A donor in a parabolic well and a perpendicular magnetic field

The confinement has ω_z = 1, and B = 0.5 lies along z. In effective atomic units and without spin, H = ½(p + A)² + ½z² − 1/r, with A = (−0.25y, 0.25x, 0). Enclose E, the lowest level with L_z = m = −3 and odd parity under z → −z, in the 3D continuum.

Bounds, including intermediate ones, are rounded outwards (lower ones down, upper ones up), and each ε up to which W ≥ 0 is proved is rounded down. Gaps and percentages come from the printed numbers.

In this sector H = H₀ − 1/r with H₀ = ½p² + 0.03125ρ² + ½z² − 0.75, where ρ² = x² + y². Its transverse frequency is 0.25. Its spectrum in the sector starts at E₀ = 4·0.25 + 1.5·1 − 0.75 = 1.75.

Dropping the harmonic terms leaves the Coulomb level n = 5, so E ≥ −1/50 − 0.75. By the diamagnetic inequality in the half-space z > 0, 0.16(p + A)² − 1/r ≥ −0.125/0.32. The rest of H is at least 1.4069, so E ≥ 1.0162. The tangent 0.03125ρ² ≥ 0.7321 − 4.28875/ρ² turns |m| = 3 into 0.65 and n into 2.65, so dropping the well in z, E ≥ −0.0891. Giving 0.06p² to the attraction puts its level n = 5 at −0.02/0.12. Then H₀ − 0.06p² starts at 2.5·√0.88 − 0.75 ≥ 1.5952. Together, E ≥ 1.4285. From above, the trial function r⁴ e^(−λr) with nℓ = 5g has ⟨H⟩ = 0.5λ² − 0.2λ − 0.75 + 5.25/λ², and λ = 1.9 gives E ≤ 2.1293.

To prove E ≥ ε, show that H − ε has no negative eigenvalue. For a share t of the kinetic energy, write H − ε = [t(p² + λ²)/2 − 1/r] + W. The bracket is diagonal in the Sturmians, which are Coulomb functions with the common exponent λ and ⟨1/r⟩ = 1. Its entries are tλn − 1, with n = radial nodes + ℓ + 1, so only the first few are negative. If W ≥ 0, then W ≥ WP(PWP)⁻¹PW for any projector P (Aronszajn), and with P on a few Sturmians that leaves a finite matrix. For one function φ, with w = ⟨s, Wφ⟩ on each Sturmian s, the determinant changes sign, so that one negative eigenvalue is lifted, if ⟨φ, Wφ⟩ + Σw²/(tλn − 1) < 0. Sturmians left out of a table have w = 0.

Take t = 0.09, λ = 2 and ε = 1.454. Then H₀ − 0.045p² starts at 2.5·√0.91 − 0.75 ≥ 1.6348. That is at least ε + tλ²/2 = 1.634, so W ≥ 0. For the single Sturmian φ with nℓ = 5g,
  Wφ = [9.1/r − 4.204 + 0.03125ρ² + ½z²]φ.
The table has each operator's element between s and φ at λ = 1. By scaling, w is their sum with the weights −4.204/2 = −2.102, 0.03125/2³ ≈ 0.0039063 and 0.5/2³ = 0.0625, plus 9.1 for s = φ.
s (nℓ) | overlap | ρ² | z² | w | tλn − 1 | w²/(tλn − 1)
5g | 5 | 120 | 45 | 1.871 | −0.1 | −35.01
6g | −√10/2 | −36√10 | −27√10/2 | 0.2107 | 0.08 | 0.5549
7g | 0 | 72√55/11 | 27√55/11 | 1.327 | 0.26 | 6.773
7i | 0 | −42√110/11 | 42√110/11 | 2.346 | 0.26 | 21.17
8g | 0 | −12√55/11 | −9√55/22 | −0.2212 | 0.44 | 0.1112
8i | 0 | 6√385/11 | −6√385/11 | −0.6271 | 0.44 | 0.8938
The last column and ⟨φ, Wφ⟩ = 1.871 add up to −3.6 < 0. That lifts the bracket's only negative entry, so E ≥ 1.454.

Now P takes all Sturmians with n ≤ N. The upper bound is Rayleigh–Ritz's in the same shells, with its own λ, and both are checked in interval arithmetic.
N | functions | λ | t | lower | upper | gap/binding | seconds, given λ
5 | 1 | 2 | 0.09 | 1.454 | 2.13 | 2.5 | 0.01
6 | 2 | 1.7 | 0.105 | 1.462 | 2.04 | 2.2 | 0.01
7 | 4 | 2.2 | 0.0751 | 1.472 | 1.68 | 0.78 | 0.01
9 | 9 | 2.5 | 0.0619 | 1.4779 | 1.541 | 0.24 | 0.01
11 | 16 | 2.5 | 0.06122 | 1.4809 | 1.499 | 0.068 | 0.02
14 | 30 | 2.5 | 0.06102 | 1.48183 | 1.4852 | 0.013 | 0.02
18 | 56 | 3 | 0.0465 | 1.481922 | 1.48208 | 5.9e-4 | 0.03
24 | 110 | 5 | 0.01949 | 1.481892 | 1.4819337 | 1.6e-4 | 0.08
32 | 210 | 4 | 0.028 | 1.481932922 | 1.481932941 | 7.1e-8 | 0.06
λ and t are only roughly tuned in each row, so a row can do worse than an earlier bound. The binding energy obeys 0.268067059 ≤ E₀ − E ≤ 0.268067078, and relative gaps use its lower end. The earlier lower bounds fall short of the best upper one by 840% (free atom), 174% (diamagnetic inequality), 586% (tangent), 20% (shared kinetic energy) and 10% (one-function projection). For a host like InP (mass 0.08, permittivity 12.5) the energy unit is 13.9 meV, so this level lies about 3.73 meV below E₀ at 4.81 T.

Keeping only the lowest angular momenta, at N = 24 and the same λ, with t searched afresh:
max ℓ | its weight in ψ at N = 32 (uncertified) | lower | upper
4 | 0.6541 | 1.35 | 2.01
6 | 0.2583 | 1.441 | 1.65
8 | 0.0689 | 1.4757 | 1.531
10 | 0.0151 | 1.4803 | 1.495
12 | 0.0029 | 1.48161 | 1.4850

At N = 24 and λ = 5, a small t leaves more Sturmians with tλn < 1, and a large t makes W ≥ 0 fail sooner:
t | 1/(tλ) | W ≥ 0 is proved up to ε = | lower
0.002 | 100 | 1.7224 | none found
0.005 | 40.0 | 1.6812 | none found
0.01 | 20.0 | 1.6124 | 1.4807
0.01949 | 10.3 | 1.481892 | 1.481892
0.038 | 5.26 | 1.2270 | 1.226

The best Ritz function's moments (uncertified), with the first trial's in brackets, are ⟨1/r⟩ ≈ 0.276 (0.380), ⟨ρ²⟩ ≈ 14.2 (6.65) and ⟨z²⟩ ≈ 1.48 (2.49).

Other levels, bounded the same way:
sector | level | lower | upper | level − E ≥ | ≤
m = 0, even in z | 1 | −0.20428 | −0.20427 | −1.68622 | −1.68620
m = 0, odd in z | 1 | 1.14774 | 1.14775 | −0.33420 | −0.33418
m = −1, even in z | 1 | 0.28222 | 0.28223 | −1.19972 | −1.19970

The sector's lowest level of H + gρ² is concave in g, and its slope is the mean ⟨ρ²⟩. So the chords between lower bounds at ±g and E ≤ 1.481932941 enclose that mean.
g | lower at g | lower at −g | mean ≥ | ≤
0.009 | 1.602143239 | 1.344422885 | 13.3 | 15.3
0.0009 | 1.494615361 | 1.469081673 | 14.09 | 14.28
0.00009 | 1.483208647 | 1.480655509 | 14.174 | 14.194
The magnetic moment is −dE/dB = 1.5 − 0.125⟨ρ²⟩, so it lies between −0.2743 and −0.2717.